Exactly solvable pieces for the spin-5/2 Heisenberg model on the triangular lattice with third-neighbour bonds, J = (1, 3/4)

Spins 5/2 sit on the infinite triangular lattice with third-neighbour bonds. Its 2D cell has one site (A), and A(1,0) is A shifted by (1,0) cells. Each cell's six bonds form two symmetry classes:
class 1, J₁ = 1: A–A(1,0), A–A(0,1), A–A(1,−1) (first neighbours, making a connected net)
class 2, J₂ = 3/4: A–A(2,0), A–A(0,2), A–A(2,−2) (third neighbours, making separate nets)
H = Σ J Sᵢ·Sⱼ counts each bond once, with ħ = 1. Bound the ground-state energy per site, e.

Decimal bounds are rounded outwards (lower ones down, upper ones up). Gaps and percentages come from the printed numbers.

Let cₖ be the mean of ⟨S·S⟩ over class k. The classes have 3 and 3 bonds per site, so e = 3c₁ + (9/4)c₂. An operator inequality on a small piece, averaged over its symmetry copies, constrains c₁ and c₂ in any state. Minimizing e under such constraints gives a lower bound. A piece's sites are numbered as listed, and a sum of spins shares its letter with its quantum number.

Single bonds allow −35/4 ≤ c₁, c₂ ≤ 25/4, so e ≥ −735/16, with the optimum c = (−35/4, −35/4).

Stars.
(a) On the six-arm star {A, A(1,0), A(−1,0), A(0,1), A(0,−1), A(1,−1), A(−1,1)}, K = S₂+…+S₇ and T = S₁+K give S₁·K = (1/2)T(T+1) − (1/2)K(K+1) − 35/8, with minimum −40 at (K, T) = (15, 25/2) (next −75/2 at (14, 23/2), then −35 at (13, 21/2)). Its six bonds of class 1 give 6c₁ ≥ −40, which the last optimum's −105/2 violates.
(b) On the twelve-arm star {A, A(1,0), A(−1,0), A(0,1), A(0,−1), A(2,0), A(−2,0), A(1,−1), A(−1,1), A(0,2), A(0,−2), A(2,−2), A(−2,2)}, K = S₂+…+S₁₃ and T = S₁+K give S₁·K = (1/2)T(T+1) − (1/2)K(K+1) − 35/8, with minimum −155/2 at (K, T) = (30, 55/2) (next −75 at (29, 53/2), then −145/2 at (28, 51/2)). Its six class-1 and six class-2 bonds give 6c₁ + 6c₂ ≥ −155/2, which the last optimum's −105 violates.
By (a) and (b), e = (1/8)(6c₁) + (3/8)(6c₁ + 6c₂) ≥ −5 − 465/16 = −545/16, now at c = (−20/3, −25/4).

Simplices.
(c) On the triangle {A, A(2,0), A(0,2)}, T = S₁+S₂+S₃ gives S₁·S₂ + S₁·S₃ + S₂·S₃ = (1/2)T(T+1) − 105/8, with minimum −51/4 at T = 1/2 (next −45/4 at 3/2, then −35/4 at 5/2). Its three bonds of class 2 give 3c₂ ≥ −51/4, which the last optimum's −75/4 violates.
(d) The triangle {A, A(1,0), A(0,1)} has the levels of (c). Its three bonds of class 1 give 3c₁ ≥ −51/4, which the last optimum's −20 violates.
By (c) and (d), e = (3/4)(3c₂) + (3c₁) ≥ −153/16 − 51/4 = −357/16, now at c = (−17/4, −17/4).

Complete multipartite pieces gain nothing, as c = (−17/4, −17/4) still satisfies all 11 inequalities kept for these pieces, which aren't listed here.

Pieces with weighted inner bonds.
(e) On the three-triangle windmill {A, A(2,0), A(0,2), A(−2,0), A(−2,2), A(0,−2), A(2,−2)}, K = S₂+S₃, L = S₄+S₅, M = S₆+S₇, N = K+L+M and T = S₁+N give 6S₁·N + 5S₆·S₇ + 5S₄·S₅ + 5S₂·S₃ = 3T(T+1) − 3N(N+1) + (5/2)M(M+1) + (5/2)L(L+1) + (5/2)K(K+1) − 315/2, with minimum −765/4 at (K, L, M, N, T) = (2, 2, 2, 6, 7/2), (2, 2, 3, 7, 9/2), (2, 3, 3, 8, 11/2) and (3, 3, 3, 9, 13/2) (next −745/4), up to swapping like groups of sites. Its nine bonds of class 2, counted with their weights, give 51c₂ ≥ −765/4, which the last optimum's −867/4 violates.
(f) On the 7-site piece {A, A(1,0), A(0,−1), A(−1,1), A(−1,0), A(0,1), A(1,−1)}, K = S₂+S₃+S₄, L = S₅+S₆+S₇, M = K+L and T = S₁+M give 16S₁·M + 5K·L = 8T(T+1) − (11/2)M(M+1) − (5/2)L(L+1) − (5/2)K(K+1) − 70, with minimum −1995/4 at (K, L, M, T) = (15/2, 15/2, 7, 9/2) and (15/2, 15/2, 8, 11/2) (next −1975/4 at (15/2, 15/2, 6, 7/2) and (15/2, 15/2, 9, 13/2)). Its twelve class-1 and three class-2 bonds, counted with their weights, give 126c₁ + 15c₂ ≥ −1995/4, which the last optimum's −2397/4 violates.
By (e) and (f), e = (53/1428)(51c₂) + (1/42)(126c₁ + 15c₂) ≥ −795/112 − 95/8 = −2125/112, now at c = (−295/84, −15/4).

Trial states give upper bounds.
Point the spins in a plane, and turn them by 120° and 240° per cell along the two axes. Then c₁ = (25/4)cos 120° and c₂ = (25/4)cos 120°, so e ≤ −525/32 = −16.40625.

Each row keeps the pieces above it, except in the last column. Gaps run from the exact fractions above to the −525/32 of the coplanar state, relative to its magnitude.
pieces added | inequalities kept for these pieces (the strongest for each left side) | e ≥ | gap | e ≥ from these and single bonds
single bonds | 4 | −45.9375 | 180% | −45.9375
stars | 7 | −34.0625 | 108% | −34.0625
simplices | 3 | −22.3125 | 36% | −22.3125
complete multipartite pieces | 11 | −22.3125 | 36% | −23.7750
pieces with weighted inner bonds | 428 | −18.9733 | 16% | −18.9733
The last column also rests on:
  4c₂ ≥ −30, from equal weights on the square {A, A(2,0), A(0,2), A(2,−2)} (opposite corners first)
  5c₁ + 3c₂ ≥ −34, from equal weights on the square pyramid {A, A(1,0), A(0,2), A(0,1), A(2,0)}
  for complete multipartite pieces, e = (9/80)(4c₂) + (3/5)(5c₁ + 3c₂) ≥ −27/8 − 102/5 = −951/40
Of the inequalities kept in all rows together, 441 aren't printed above, as no bound in the table needs them.

So −18.9733 ≤ e ≤ −16.4062. The coplanar state, with c = (−25/8, −25/8), leaves slack 255/8 in (e) and 465/8 in (f). Multiplied by 53/1428 and 1/42, that is 46% and 54% of the gap of 575/224. With e ≤ −525/32, single bonds and the lettered inequalities force −3.674 ≤ c₁ ≤ −2.656; −3.750 ≤ c₂ ≤ −2.393.

Varying J₂ alone also uses:
  51c₁ ≥ −765/4, from weights 6 (1–2, 1–3, 1–4, 1–5, 1–6, 1–7) and 5 (2–3, 4–5, 6–7) on the three-triangle windmill {A, A(1,0), A(0,1), A(−1,0), A(−1,1), A(0,−1), A(1,−1)}
The bound is then a broken line:
J₂ | optimal c | e ≥
0 to 5/42 | (−15/4, −7/4) | −45/4 − (21/4)J₂
5/42 to 2 | (−295/84, −15/4) | −295/28 − (45/4)J₂